Temple's inequality by Wick ordering in three dimensions

(a) A particle in three dimensions has H = −∇² + V with V = x²z²/10 + y⁴/5 + z⁴/10 + x² + yz/10 + 4z² (ħ²/2m = 1). E₀ is its lowest energy. Enclose E₀ from the mean and variance of H in a Gaussian.
(b) As in (a), with V = x²z²/10 + y⁴/2 + z⁴/10 + x² + yz/10 + 4z².
(c) As in (a), with V = x²z²/10 + 2y⁴ + z⁴/10 + x² + yz/10 + 4z².

Bounds are rounded outwards (lower ones down, upper ones up), and energy variances are rounded up. Gaps and percentages come from the rounded numbers as printed.

(a) The ground state is unchanged by every reversal of coordinates that keeps V; let E₁ be the next such level. With V₀ = x² + y² + 4z²,
  V − V₀ = (1/5)(y² − z²/8 − 5/2)² + (31/320)(z² − 20/31)² + x²z²/10 + (1/20)(yz + 1)² − 831/620
V₀'s first such excited state is the one that grows as x² times its Gaussian, at 1 + 1 + 2 + 2 + 2 = 8, so E₁ ≥ 8 − 831/620 > 33/5 = ρ. If E₁ ≥ ρ, then (H − E₀)(H − ρ) ≥ 0, so a state of mean energy η < ρ and variance σ² gives Temple's bounds η − σ²/(ρ − η) ≤ E₀ ≤ η.

If a Gaussian φ² gives x the variance α, the Wick powers :x²: = x² − α, :x³: = x³ − 3αx and :x⁴: = x⁴ − 6αx² + 3α² are orthogonal, with ⟨(:xⁿ:)²⟩ = n!αⁿ. Mixed powers are their products. In them, the constant term of Hφ/φ is η and the rest gives σ².

Take φ = e^(−x²/2 − y²/2 − z²), with variances (1/2, 1/2, 1/4). Then
  Hφ/φ = x²z²/10 + y⁴/5 + z⁴/10 − y² + yz/10 + 4
    = (1/10):x²z²: + (1/5):y⁴: + (1/10):z⁴: + (1/40):x²: − (2/5):y²: + (1/10):yz: + (1/5):z²: + 589/160
  σ² = (1/10)²(1/16) + (1/5)²(3/2) + (1/10)²(3/32) + (1/40)²(1/2) + (2/5)²(1/2) + (1/10)²(1/8) + (1/5)²(1/8) ≤ 0.149
with 54% of that from :y²:. So η = 589/160 and E₀ ≥ 589/160 − 0.149/(33/5 − 589/160) > 3.630.

Take φ = e^(−x²/2 − 7y²/16 − z²), with variances (1/2, 4/7, 1/4). Then
  Hφ/φ = x²z²/10 + y⁴/5 + z⁴/10 − 49y²/64 + yz/10 + 31/8
    = (1/10):x²z²: + (1/5):y⁴: + (1/10):z⁴: + (1/40):x²: − (179/2240):y²: + (1/10):yz: + (1/5):z²: + 28731/7840
  σ² = (1/10)²(1/16) + (1/5)²(6144/2401) + (1/10)²(3/32) + (1/40)²(1/2) + (179/2240)²(32/49) + (1/10)²(1/7) + (1/5)²(1/8) ≤ 0.115
with 89% of that from :y⁴:. So η = 28731/7840 and E₀ ≥ 28731/7840 − 0.115/(33/5 − 28731/7840) > 3.625.

So 3.630 ≤ E₀ ≤ 3.665, a gap of 0.96% of the zero-point energy. Numerically (uncertified) E₀ ≈ 3.6503. On the same scale the lower bounds 3.630 and 3.625 miss it by 0.56% and 0.69%, and the upper bounds 3.682 and 3.665 by 0.87% and 0.40%.

(b) With V₀ = x² + y² + 4z²,
  V − V₀ = (1/2)(y² − z²/4 − 1)² + (11/160)(z² − 20/11)² + x²z²/10 + (1/4)(yz + 1/5)² − 811/1100
V₀'s first such excited state is the one that grows as x² times its Gaussian, at 1 + 1 + 2 + 2 + 2 = 8, so E₁ ≥ 8 − 811/1100 > 36/5 = ρ.

Take φ = e^(−x²/2 − y²/2 − z²), with variances (1/2, 1/2, 1/4). Then
  Hφ/φ = x²z²/10 + y⁴/2 + z⁴/10 − y² + yz/10 + 4
    = (1/10):x²z²: + (1/2):y⁴: + (1/10):z⁴: + (1/40):x²: + (1/2):y²: + (1/10):yz: + (1/5):z²: + 125/32
  σ² = (1/10)²(1/16) + (1/2)²(3/2) + (1/10)²(3/32) + (1/40)²(1/2) + (1/2)²(1/2) + (1/10)²(1/8) + (1/5)²(1/8) ≤ 0.509
with 74% of that from :y⁴:. So η = 125/32 and E₀ ≥ 125/32 − 0.509/(36/5 − 125/32) > 3.751.

Take φ = e^(−x²/2 − 5y²/8 − z²), with variances (1/2, 2/5, 1/4). Then
  Hφ/φ = x²z²/10 + y⁴/2 + z⁴/10 − 25y²/16 + yz/10 + 17/4
    = (1/10):x²z²: + (1/2):y⁴: + (1/10):z⁴: + (1/40):x²: − (29/80):y²: + (1/10):yz: + (1/5):z²: + 3117/800
  σ² = (1/10)²(1/16) + (1/2)²(384/625) + (1/10)²(3/32) + (1/40)²(1/2) + (29/80)²(8/25) + (1/10)²(1/10) + (1/5)²(1/8) ≤ 0.204
with 75% of that from :y⁴:. So η = 3117/800 and E₀ ≥ 3117/800 − 0.204/(36/5 − 3117/800) > 3.834.

So 3.834 ≤ E₀ ≤ 3.897, a gap of 1.6% of the zero-point energy. Numerically (uncertified) E₀ ≈ 3.8719. On the same scale the lower bounds 3.751 and 3.834 miss it by 3.1% and 0.98%, and the upper bounds 3.907 and 3.897 by 0.91% and 0.65%.

(c) With V₀ = x² + y² + 4z²,
  V − V₀ = 2(y² − z²/8 − 1/4)² + (11/160)(z² − 10/11)² + x²z²/10 + (1/2)(yz + 1/10)² − 411/2200
V₀'s first such excited state is the one that grows as x² times its Gaussian, at 1 + 1 + 2 + 2 + 2 = 8, so E₁ ≥ 8 − 411/2200 > 39/5 = ρ.

Take φ = e^(−x²/2 − y² − z²), with variances (1/2, 1/4, 1/4). Then
  Hφ/φ = x²z²/10 + 2y⁴ + z⁴/10 − 4y² + yz/10 + 5
    = (1/10):x²z²: + 2:y⁴: + (1/10):z⁴: + (1/40):x²: − :y²: + (1/10):yz: + (1/5):z²: + 141/32
  σ² = (1/10)²(1/16) + 2²(3/32) + (1/10)²(3/32) + (1/40)²(1/2) + (1/8) + (1/10)²(1/16) + (1/5)²(1/8) ≤ 0.508
with 74% of that from :y⁴:. So η = 141/32 and E₀ ≥ 141/32 − 0.508/(39/5 − 141/32) > 4.256.

So 4.256 ≤ E₀ ≤ 4.407, a gap of 3.5% of the zero-point energy. Numerically (uncertified) E₀ ≈ 4.3664. On the same scale the lower bound misses it by 2.5%, and the upper by 0.93%.